Delsarte–Yudin and Cohn–Woo three-point bounds for 9 axes on ℝP² with the image-screened repulsion 1/r − 1/√(r² + 0.64)

N = 9 undirected axes in ℝ³ act as classical particles. Two at an angle θ have the distance r = sin θ. The energy E sums 1/r − 1/√(r² + 0.64) over all 36 pairs, and E₀ is its minimum.

Bounds are rounded outwards (lower ones down, upper ones up). The percentages that pairs and triples leave or close come from the printed bounds.

Write 1/r − 1/√(r² + 0.64) as f(t), with t = cos²θ. The zonal polynomials of ℝP² are P₁ = (3t − 1)/2, P₂ = (35t² − 30t + 3)/8, P₃ = (231t³ − 315t² + 105t − 5)/16, P₄ = (6435t⁴ − 12012t³ + 6930t² − 1260t + 35)/128, … By the addition theorem, each structure factor S_k = 1 + (2/9) Σ_pairs P_k(t) is a sum of squares. For h = Σ c_k P_k,
E = 40.5 c₀ − 4.5 h(1) + Σ_pairs (f − h) + 4.5 Σ_(k≥1) c_k S_k,
so E₀ ≥ 40.5 c₀ − 4.5 h(1) if h ≤ f and c₁, c₂, … ≥ 0.

Where should h touch f? The uniform moments are ⟨t^j⟩ = 1/3, 1/5, 1/7, … If S₁ to S_m vanished, a particle's 8 partners would have Σ t^j = 9⟨t^j⟩ − 1 = 2, 4/5, 2/7, … up to j = m. Rule m, the Gauss or Radau quadrature for these sums, puts w partners at each root t of a polynomial. As f's derivatives are nonnegative, its Hermite interpolant there is an h ≤ f. Each has c_k ≥ 0, and proves E₀ ≥ 4.5 Σ w f. The last column is the rule's own 1 + Σ w P_(m+1)(t), which no real configuration can make negative. All entries are calculated from the unrounded t and w.
m | polynomial | t (w) | f(t) | lower bound | S_(m+1)
1 | 4t − 1 | 1/4 (8) | 0.3065 | 11.034 | −1.3
2 | t(5t − 2) | 0 (3), 2/5 (5) | 0.2191, 0.3930 | 11.800 | 0.49
At m = 3, 35t² − 10t − 1 has a root outside (0, 1). Rule 2 has S₄ = 3.2, S₅ = −0.59, S₆ = 0.84, S₇ = 1.4, S₈ = 1.9. Imposing S_k ≥ 0 up to k = 14 gives 11.8198.

For an explicit h of degree 2, round the nodes to 0, 0.4, 0.4 (doubled where h is tangent). Calculated unrounded and shown to 5 decimals, f's divided differences are
order 0: 0.21913, 0.39297, 0.39297
order 1: 0.43459, 0.71372
order 2: 0.69782
h = 0.21913 + 0.43459t + 0.69782t(t − 0.4)
= 0.21913 + 0.15546t + 0.69782t²
= 0.41052 + 0.5024 P₁ + 0.1595 P₂.
Here f − h = t(t − 0.4)² f⁽³⁾(ξ)/6 ≥ 0, h(1) = 1.07242 and E₀ ≥ 11.80.

Could real particles follow rule 2? Call its shells A, B. The polynomials ℓ_a = Σ ℓ_ak P_k that are 1 on shell a and 0 on the others are 0.1667 − 1.6667 P₁, 0.8333 + 1.6667 P₁. Sums of their products would be uniform averages, so a pair in shell c, at t, would carry 9 Σ ℓ_ak ℓ_bk P_k(t)/n_k − ℓ_a(1)δ_bc − ℓ_b(1)δ_ac triangles with the other sides a and b, where n_k = 1, 5 counts harmonics. The table uses the unrounded t and ℓ.
ab on c | Gram determinant (best signs) | count
AA on A | 1 | 0.75
AB on A | 0.6 | 1.25
BB on A | 0.2 | 3.75
AA on B | 0.6 | 0.75
AB on B | 0.2 | 2.25
BB on B | 0.306 | 1.75
The counts aren't all integers.

For three distinct particles x, y, z let u = x·y, v = x·z, p = y·z − uv and q = (1 − u²)(1 − v²). The zonal polynomials of the azimuths about x become Q₀ = 1, Q₁ = p, Q₂ = 2p² − q, Q₃ = 4p³ − 3pq, Q₄ = 8p⁴ − 8p²q + q², Q₅ = 16p⁵ − 20p³q + 5pq², … Averaged over triples, for i, j of the parity of k, M_k[i, j] = 7⟨u^i v^j Q_k⟩ + ⟨u^(i+j) (1 − u²)^k⟩ is positive semidefinite, by the same addition theorem, and the Gram determinant requires q ≥ p². A semidefinite program adds this up to total degree D, and interval arithmetic verifies its bound.
D | moments | nearest shells t (w) with w > 0.06, uncertified | lower bound | seconds
8 | 14 | 0.01 (3.2), 0.41 (4.8) | no gain | 0.2
12 | 33 | 0.01 (2.8), 0.16 (0.7), 0.42 (4.5) | 11.8450 | 0.3
16 | 63 | 0.001 (2), 0.06 (1.2), 0.27 (0.8), 0.43 (3.9), 0.55 (0.1) | 11.8765 | 0.99
20 | 107 | 2×10⁻⁵ (1.9), 0.04 (1), 0.15 (0.6), 0.4 (3.4), 0.49 (1) | 11.8798 | 15
24 | 168 | …, 0.03 (1.1), 0.13 (0.6), 0.31 (0.7), 0.42 (3.6), 0.52 (0.3) | 11.8811 | 35

The best of 1000 numerical descents has, numerically, the point group D3d, 3 kinds of site (3 + 3 + 3) and the Delaunay coordinations 5 (×6), 6 (×3). Its pairs lie at t = 9×10⁻⁷ (×3), 0.001 (×6), 0.019 (×3), 0.168 (×3), 0.294 (×6), 0.407 (×3), 0.413 (×6), 0.476 (×3), 0.523 (×3), where f = 0.2191, 0.2193, 0.2241, 0.2721, 0.3284, 0.3978, 0.4024, 0.4544, 0.5020 (at the unrounded t). Its verified energy gives 11.8811 ≤ E₀ ≤ 11.9092. Pairs alone leave 0.75% of the upper bound. Triples close 0% of that at D = 8, 28.2% at D = 12, 63.4% at D = 16, 67.1% at D = 20 and 68.6% at D = 24, leaving 0.24%.

At D = 16 the gain over pairs (uncertified) falls to under 1% without M₁, 19% without M₂, under 1% without M₃, 52% without M₄ and 36% without M₅. It stays above 95% without any one of q ≥ p² and M₀. These tests don't cover the other constraints. At D = 24, S₁ to S₆ are 0.0032, 0.018, 0.68, 2.6, 0.25, 0.43 in the relaxed optimum and 0.0083, 0.0040, 0.75, 2.5, 0.057, 1.0 in the trial. On the trial, the certificate's slack comes from M₅ (45%), penalized triangles (14%), M₄ (14%), M₁ (13%) and smaller terms (14%). No pair's slack can exceed the gap, so interval bounds on it show that a ground state has every r ≥ 0.32.